Casimir bounds for a Heisenberg magnet in a field on a graph of five sites and seven bonds

Site i has spin sᵢ and spin vector Sᵢ (ħ = 1). Enclose the lowest eigenvalue E₀ of
  (a) H = S₁·S₂ + S₁·S₃ + 3S₂·S₃ + S₂·S₄ + S₂·S₅ + S₃·S₄ + S₃·S₅ − (7/2)Σᵢ Sᵢᶻ, with all spins 1/2
  (b) H = 3S₁·S₂ + 3S₁·S₃ + S₂·S₃ + 3S₂·S₄ + 3S₂·S₅ + 3S₃·S₄ + 3S₃·S₅ − 6Σᵢ Sᵢᶻ, with all spins 1/2

Bounds are rounded outwards (lower ones down, upper ones up). Percentages come from the rounded numbers as printed.

(a) Giving each term its own lowest eigenvalue, E₀ ≥ −31/2. Larger blocks can do better, and the addition of angular momenta solves some of them.

If the spins of two groups of sites add up to p ≥ q, the scalar product of their spin vectors is at least −q(p + 1). Two groups of sites whose spins add up to p and q have, at total spin S, a scalar product of at least [S(S+1) − p(p+1) − q(q+1)]/2. When a block's field μ equals one of its allowed values of S, S(S+1)/2 − μS is least there. Allowing single bonds to take shares of the field, write H as the sum of the left sides in
  (3/2)(−S₁ᶻ) ≥ −3/4
  (3/2)(−S₄ᶻ) ≥ −3/4
  (3/2)(−S₅ᶻ) ≥ −3/4
  S₁·S₂ − (S₁ + S₂)ᶻ ≥ (2 − 2·(3/4))/2 − 1 = −3/4
  S₁·S₃ − (S₁ + S₃)ᶻ ≥ −3/4
  (5/2)S₂·S₃ ≥ −(5/2)·(1/2)·(3/2) = −15/8
  (1/2)[S₂·S₃ − (S₂ + S₃)ᶻ] ≥ (1/2)[(2 − 2·(3/4))/2 − 1] = −3/8
  S₂·S₄ − (S₂ + S₄)ᶻ ≥ −3/4
  S₂·S₅ − (S₂ + S₅)ᶻ ≥ −3/4
  S₃·S₄ − (S₃ + S₄)ᶻ ≥ −3/4
  S₃·S₅ − (S₃ + S₅)ᶻ ≥ −3/4
The shared terms add up: −3/2 − 1 − 1 = −7/2 for S₁ᶻ, S₄ᶻ, S₅ᶻ; −1 − 1/2 − 1 − 1 = −7/2 for S₂ᶻ, S₃ᶻ; 5/2 + 1/2 = 3 for S₂·S₃. So E₀ ≥ −9.

Allowing stars (a site with some of its neighbours), write H as the sum of the left sides in
  S₂·S₃ ≥ −(1/2)·(3/2) = −3/4
  (7/4)[S₂·S₃ − (S₂ + S₃)ᶻ] ≥ (7/4)[(2 − 2·(3/4))/2 − 1] = −21/16
  (7/8)[S₂·(S₁ + S₄ + S₅) − 2(S₁ + S₂ + S₄ + S₅)ᶻ] ≥ (7/8)[(6 − 3/4 − 15/4)/2 − 4] = −91/32
  (1/8)S₂·(S₁ + S₃ + S₄ + S₅) ≥ −(1/8)·(1/2)·3 = −3/16
  (7/8)[S₃·(S₁ + S₄ + S₅) − 2(S₁ + S₃ + S₄ + S₅)ᶻ] ≥ −91/32
  (1/8)S₃·(S₁ + S₂ + S₄ + S₅) ≥ −3/16
Here 1 + 7/4 + 1/8 + 1/8 = 3 for S₂·S₃; −7/4 − (7/8)·2 = −7/2 for S₂ᶻ, S₃ᶻ; 7/8 + 1/8 = 1 for S₁·S₂, S₂·S₄, S₂·S₅, S₁·S₃, S₃·S₄, S₃·S₅; −(7/8)·2 − (7/8)·2 = −7/2 for S₁ᶻ, S₄ᶻ, S₅ᶻ. So E₀ ≥ −65/8 = −8.125.

Over all pairs of a group with total spin S, Σ Sᵢ·Sⱼ = [S(S+1) − Σ sᵢ(sᵢ+1)]/2. Allowing fully connected groups, write H as the sum of the left sides in
  2(−S₁ᶻ) ≥ −1
  3(−S₄ᶻ) ≥ −3/2
  2(−S₅ᶻ) ≥ −1
  S₁·S₂ + S₁·S₃ + S₂·S₃ − (3/2)(S₁ + S₂ + S₃)ᶻ ≥ (15/4 − 3·(3/4))/2 − 9/4 = −3/2
  (2/3)[S₂·S₃ + S₂·S₄ + S₃·S₄] ≥ (2/3)(3/4 − 3·(3/4))/2 = −1/2
  (1/3)[S₂·S₃ + S₂·S₄ + S₃·S₄ − (3/2)(S₂ + S₃ + S₄)ᶻ] ≥ (1/3)[(15/4 − 3·(3/4))/2 − 9/4] = −1/2
  S₂·S₃ + S₂·S₅ + S₃·S₅ − (3/2)(S₂ + S₃ + S₅)ᶻ ≥ −3/2
Here −2 − 1·(3/2) = −7/2 for S₁ᶻ, S₅ᶻ; −3 − (1/3)·(3/2) = −7/2 for S₄ᶻ; 1 + 2/3 + 1/3 + 1 = 3 for S₂·S₃; −1·(3/2) − (1/3)·(3/2) − 1·(3/2) = −7/2 for S₂ᶻ, S₃ᶻ; 2/3 + 1/3 = 1 for S₂·S₄, S₃·S₄. So E₀ ≥ −15/2 = −7.5.

For an upper bound, take the state with
  the singlet S₂·S₃ = −3/4
  S₁ᶻ = S₄ᶻ = S₅ᶻ = 1/2
A bond between separate factors of the state gives ⟨Sᵢᶻ⟩⟨Sⱼᶻ⟩. This gives ⟨H⟩ = 3·(−3/4) − (7/2)·(3/2) = −15/2 = −7.5. The bounds meet, so E₀ = −15/2 = −7.5.

(b) Term by term, E₀ ≥ −117/4.

Allowing single bonds to take shares of the field, write H as the sum of the left sides in
  3(−S₁ᶻ) ≥ −3/2
  3(−S₄ᶻ) ≥ −3/2
  3S₁·S₂ ≥ −3·(1/2)·(3/2) = −9/4
  3[S₁·S₃ − (S₁ + S₃)ᶻ] ≥ 3[(2 − 2·(3/4))/2 − 1] = −9/4
  S₂·S₃ ≥ −3/4
  3[S₂·S₄ − (S₂ + S₄)ᶻ] ≥ −9/4
  3[S₂·S₅ − (S₂ + S₅)ᶻ] ≥ −9/4
  3S₃·S₄ ≥ −9/4
  3[S₃·S₅ − (S₃ + S₅)ᶻ] ≥ −9/4
Here −3 − 3 = −6 for S₁ᶻ, S₄ᶻ, S₃ᶻ, S₂ᶻ, S₅ᶻ. So E₀ ≥ −69/4 = −17.25.

Allowing stars, write H as the sum of the left sides in
  2[S₁·S₂ − (S₁ + S₂)ᶻ] ≥ 2[(2 − 2·(3/4))/2 − 1] = −3/2
  2[S₂·S₄ − (S₂ + S₄)ᶻ] ≥ −3/2
  2[S₂·S₅ − (S₂ + S₅)ᶻ] ≥ −3/2
  S₂·(S₁ + S₃ + S₄ + S₅) ≥ −(1/2)·3 = −3/2
  (4/3)[S₃·(S₁ + S₄) − (3/2)(S₁ + S₃ + S₄)ᶻ] ≥ (4/3)[(15/4 − 3/4 − 2)/2 − 9/4] = −7/3
  (4/3)[S₃·(S₁ + S₅) − (3/2)(S₁ + S₃ + S₅)ᶻ] ≥ −7/3
  (4/3)[S₃·(S₄ + S₅) − (3/2)(S₃ + S₄ + S₅)ᶻ] ≥ −7/3
  (1/3)S₃·(S₁ + S₄ + S₅) ≥ −(1/3)·(1/2)·(5/2) = −5/12
Here 2 + 1 = 3 for S₁·S₂, S₂·S₄, S₂·S₅; −2 − (4/3)·(3/2) − (4/3)·(3/2) = −6 for S₁ᶻ, S₄ᶻ, S₅ᶻ; −2 − 2 − 2 = −6 for S₂ᶻ; 4/3 + 4/3 + 1/3 = 3 for S₁·S₃, S₃·S₄, S₃·S₅; −(4/3)·(3/2) − (4/3)·(3/2) − (4/3)·(3/2) = −6 for S₃ᶻ. So E₀ ≥ −161/12 ≥ −13.4167.

Allowing fully connected groups, write H as the sum of the left sides in
  (6/13)[S₁·S₂ − (S₁ + S₂)ᶻ] ≥ (6/13)[(2 − 2·(3/4))/2 − 1] = −9/26
  (30/13)[S₂·S₄ − (S₂ + S₄)ᶻ] ≥ (30/13)[(2 − 2·(3/4))/2 − 1] = −45/26
  (12/13)[S₂·S₅ − (S₂ + S₅)ᶻ] ≥ (12/13)[(2 − 2·(3/4))/2 − 1] = −9/13
  (30/13)[S₃·S₅ − (S₃ + S₅)ᶻ] ≥ −45/26
  (20/13)[S₂·(S₁ + S₅) − (3/2)(S₁ + S₂ + S₅)ᶻ] ≥ (20/13)[(15/4 − 3/4 − 2)/2 − 9/4] = −35/13
  (16/39)S₂·(S₁ + S₄ + S₅) ≥ −(16/39)·(1/2)·(5/2) = −20/39
  (28/13)[S₃·(S₁ + S₄) − (3/2)(S₁ + S₃ + S₄)ᶻ] ≥ (28/13)[(15/4 − 3/4 − 2)/2 − 9/4] = −49/13
  (4/13)[S₃·(S₄ + S₅) − (3/2)(S₃ + S₄ + S₅)ᶻ] ≥ (4/13)[(15/4 − 3/4 − 2)/2 − 9/4] = −7/13
  (10/39)S₃·(S₁ + S₄ + S₅) ≥ −(10/39)·(1/2)·(5/2) = −25/78
  (23/39)[S₁·S₂ + S₁·S₃ + S₂·S₃] ≥ (23/39)(3/4 − 3·(3/4))/2 = −23/52
  (11/39)[S₂·S₃ + S₂·S₄ + S₃·S₄] ≥ (11/39)(3/4 − 3·(3/4))/2 = −11/52
  (5/39)[S₂·S₃ + S₂·S₅ + S₃·S₅] ≥ (5/39)(3/4 − 3·(3/4))/2 = −5/52
Here 6/13 + 20/13 + 16/39 + 23/39 = 3 for S₁·S₂; −6/13 − (20/13)·(3/2) − (28/13)·(3/2) = −6 for S₁ᶻ; −6/13 − 30/13 − 12/13 − (20/13)·(3/2) = −6 for S₂ᶻ; 30/13 + 16/39 + 11/39 = 3 for S₂·S₄; −30/13 − (28/13)·(3/2) − (4/13)·(3/2) = −6 for S₄ᶻ, S₃ᶻ; 12/13 + 20/13 + 16/39 + 5/39 = 3 for S₂·S₅; −12/13 − 30/13 − (20/13)·(3/2) − (4/13)·(3/2) = −6 for S₅ᶻ; 30/13 + 4/13 + 10/39 + 5/39 = 3 for S₃·S₅; 28/13 + 10/39 + 23/39 = 3 for S₁·S₃; 28/13 + 4/13 + 10/39 + 11/39 = 3 for S₃·S₄; 23/39 + 11/39 + 5/39 = 1 for S₂·S₃. So E₀ ≥ −157/12 ≥ −13.0834.

Allowing bipartite blocks (two groups with every bond between them), write H as the sum of the left sides in
  (2/9)[S₂·(S₁ + S₄) − (3/2)(S₁ + S₂ + S₄)ᶻ] ≥ (2/9)[(15/4 − 3/4 − 2)/2 − 9/4] = −7/18
  (2/9)[S₂·(S₁ + S₅) − (3/2)(S₁ + S₂ + S₅)ᶻ] ≥ −7/18
  (2/9)[S₂·(S₄ + S₅) − (3/2)(S₂ + S₄ + S₅)ᶻ] ≥ −7/18
  (1/3)[S₂·(S₁ + S₄ + S₅) − 2(S₁ + S₂ + S₄ + S₅)ᶻ] ≥ (1/3)[(6 − 3/4 − 15/4)/2 − 4] = −13/12
  (2/9)[S₃·(S₁ + S₄) − (3/2)(S₁ + S₃ + S₄)ᶻ] ≥ −7/18
  (2/9)[S₃·(S₁ + S₅) − (3/2)(S₁ + S₃ + S₅)ᶻ] ≥ −7/18
  (2/9)[S₃·(S₄ + S₅) − (3/2)(S₃ + S₄ + S₅)ᶻ] ≥ −7/18
  (1/3)[S₃·(S₁ + S₄ + S₅) − 2(S₁ + S₃ + S₄ + S₅)ᶻ] ≥ −13/12
  (1/3)[S₁·S₂ + S₁·S₃ + S₂·S₃ − (3/2)(S₁ + S₂ + S₃)ᶻ] ≥ −1/2
  (1/3)[S₂·S₃ + S₂·S₄ + S₃·S₄ − (3/2)(S₂ + S₃ + S₄)ᶻ] ≥ −1/2
  (1/3)[S₂·S₃ + S₂·S₅ + S₃·S₅ − (3/2)(S₂ + S₃ + S₅)ᶻ] ≥ −1/2
  (17/9)[(S₂ + S₃)·(S₁ + S₄ + S₅) − (3/2)(S₁ + S₂ + S₃ + S₄ + S₅)ᶻ] ≥ (17/9)[(15/4 − 2 − 15/4)/2 − 9/4] = −221/36
Here 2/9 + 2/9 + 1/3 + 1/3 + 17/9 = 3 for S₁·S₂, S₂·S₄, S₂·S₅, S₁·S₃, S₃·S₄, S₃·S₅; −(2/9)·(3/2) − (2/9)·(3/2) − (2/9)·(3/2) − (1/3)·2 − (1/3)·(3/2) − (1/3)·(3/2) − (1/3)·(3/2) − (17/9)·(3/2) = −6 for S₂ᶻ, S₃ᶻ; −(2/9)·(3/2) − (2/9)·(3/2) − (1/3)·2 − (2/9)·(3/2) − (2/9)·(3/2) − (1/3)·2 − (1/3)·(3/2) − (17/9)·(3/2) = −6 for S₁ᶻ, S₄ᶻ, S₅ᶻ; 1/3 + 1/3 + 1/3 = 1 for S₂·S₃. So E₀ ≥ −437/36 ≥ −12.1389.

For an upper bound, take the state with
  S₁ + S₄ + S₅ (spin 3/2) and S₂ + S₃ (spin 1) coupled to spin 3/2 up, with scalar product −1 and ⟨S₁ᶻ⟩ = ⟨S₄ᶻ⟩ = ⟨S₅ᶻ⟩ = 11/30, ⟨S₂ᶻ⟩ = ⟨S₃ᶻ⟩ = 1/5
In a group of sites at its largest spin p, Sᵢ acts as sᵢ/p times the group's spin, and an inner bond gives sᵢsⱼ. The moments follow from a rule: if spins p and q are coupled to total spin S with Sᶻ = S, the first has the mean z component [S(S+1) + p(p+1) − q(q+1)]/(2S + 2). This gives ⟨H⟩ = 3·(−1/6) + 3·(−1/6) + 1/4 + 3·(−1/6) + 3·(−1/6) + 3·(−1/6) + 3·(−1/6) − 6·(3/2) = −47/4 = −11.75.

Hence −12.1389 ≤ E₀ ≤ −11.75, a gap of 3.3% of the trial energy's depth below the spectrum's mean (at 0). Numerically (uncertified) E₀ ≈ −11.7500, so the lower bound has all of the slack.